A particle in a wavy disc with the harmonics 1 and 2

A hard wall follows (0.8ρ cos t, ρ sin t), with ρ = 1 + 0.3 cos t − 0.15 cos 2t. Bound the lowest eigenvalue λ of the continuum −∇² inside.

Bounds, including those on the sums u and v, are rounded outwards (lower ones down, upper ones up). Percentages come from the printed bounds.

The area is 0.845π, so Faber–Krahn gives λ ≥ 6.844. In polar coordinates, these two sums solve −∇²ψ = k²ψ exactly, for k = 2.73 and 2.9:

u = J₀(2.73r) + 0.83 J₁(2.73r) cos θ − 0.75 J₂(2.73r) cos 2θ − 0.04 J₃(2.73r) cos 3θ
v = J₀(2.9r) + J₁(2.9r) cos θ − 0.69 J₂(2.9r) cos 2θ − 0.13 J₃(2.9r) cos 3θ

Along the part of the wall that symmetry doesn't repeat, with each term rounded to four decimals and left out if that gives zero:

t | r, θ | u on the wall | v on the wall
0° | 0.920, 0.0° | −0.0541 + 0.4102 − 0.3358 − 0.0088 = 0.0115 | −0.1282 + 0.4513 − 0.3218 − 0.0322 = −0.0309
15° | 0.945, 18.5° | −0.0875 + 0.3748 − 0.2734 − 0.0052 = 0.0087 | −0.1604 + 0.4066 − 0.2606 − 0.0192 = −0.0336
30° | 1.012, 35.8° | −0.1699 + 0.2838 − 0.1122 + 0.0032 = 0.0049 | −0.2375 + 0.2941 − 0.1053 + 0.0116 = −0.0371
45° | 1.098, 51.3° | −0.2589 + 0.1765 + 0.0800 + 0.0111 = 0.0087 | −0.3157 + 0.1675 + 0.0733 + 0.0398 = −0.0351
60° | 1.169, 65.2° | −0.3176 + 0.0923 + 0.2353 + 0.0132 = 0.0232 | −0.3623 + 0.0771 + 0.2106 + 0.0466 = −0.0280
75° | 1.193, 77.9° | −0.3343 + 0.0415 + 0.3289 + 0.0083 = 0.0444 | −0.3742 + 0.0324 + 0.2917 + 0.0294 = −0.0207
90° | 1.150, 90.0° | −0.3036 + 0.3641 = 0.0605 | −0.3518 + 0.3281 = −0.0237
105° | 1.039, 102.1° | −0.2003 − 0.0691 + 0.3284 − 0.0066 = 0.0524 | −0.2649 − 0.0699 + 0.3061 − 0.0240 = −0.0527
120° | 0.882, 114.8° | −0.0021 − 0.1804 + 0.2103 − 0.0077 = 0.0201 | −0.0772 − 0.2021 + 0.2031 − 0.0285 = −0.1047
135° | 0.713, 128.7° | 0.2541 − 0.3005 + 0.0561 − 0.0043 = 0.0054 | 0.1843 − 0.3569 + 0.0557 − 0.0164 = −0.1333
150° | 0.568, 144.2° | 0.4829 − 0.3800 − 0.0579 − 0.0008 = 0.0442 | 0.4278 − 0.4656 − 0.0585 − 0.0031 = −0.0994
165° | 0.473, 161.5° | 0.6247 − 0.4093 − 0.1083 + 0.0009 = 0.1080 | 0.5822 − 0.5089 − 0.1104 + 0.0035 = −0.0336
180° | 0.440, 180.0° | 0.6705 − 0.4138 − 0.1197 + 0.0013 = 0.1383 | 0.6326 − 0.5167 − 0.1223 + 0.0051 = −0.0013

A fine grid with a bound on the second derivative proves u ≥ 0.0043 and v ≤ −0.0012 on the whole wall. As v(0) = 1, a nodal domain of v lies inside, so λ ≤ 2.9² = 8.41. If u were negative somewhere inside, that nodal domain would have the level 2.73², and so by Faber–Krahn an area of at least 0.7759π. For r ≤ 0.3, |Jₘ(x)| ≤ (x/2)ᵐ/m! gives u ≥ J₀(0.819) − 0.404 > 0. The remaining area 0.755π is too small. So u is positive, and by Barta λ ≥ 2.73² = 7.4529. Linear programs for the coefficients, which must leave a margin for the gaps in the grid, give:

highest order | lower | upper | gap/upper | time
0 | 4.06 | none found | – | 0.2 s
1 | 4.3 | 11.3 | 62% | 0.4 s
2 | 7.49 | 8.30 | 9.8% | 0.4 s
4 | 7.59 | 8.09 | 6.2% | 0.5 s
7 | 7.72 | 7.94 | 2.8% | 0.8 s
11 | 7.784 | 7.872 | 1.1% | 1.2 s
17 | 7.800 | 7.856 | 0.71% | 1.6 s

The best lower bound, 7.800, beats Faber–Krahn by 14%.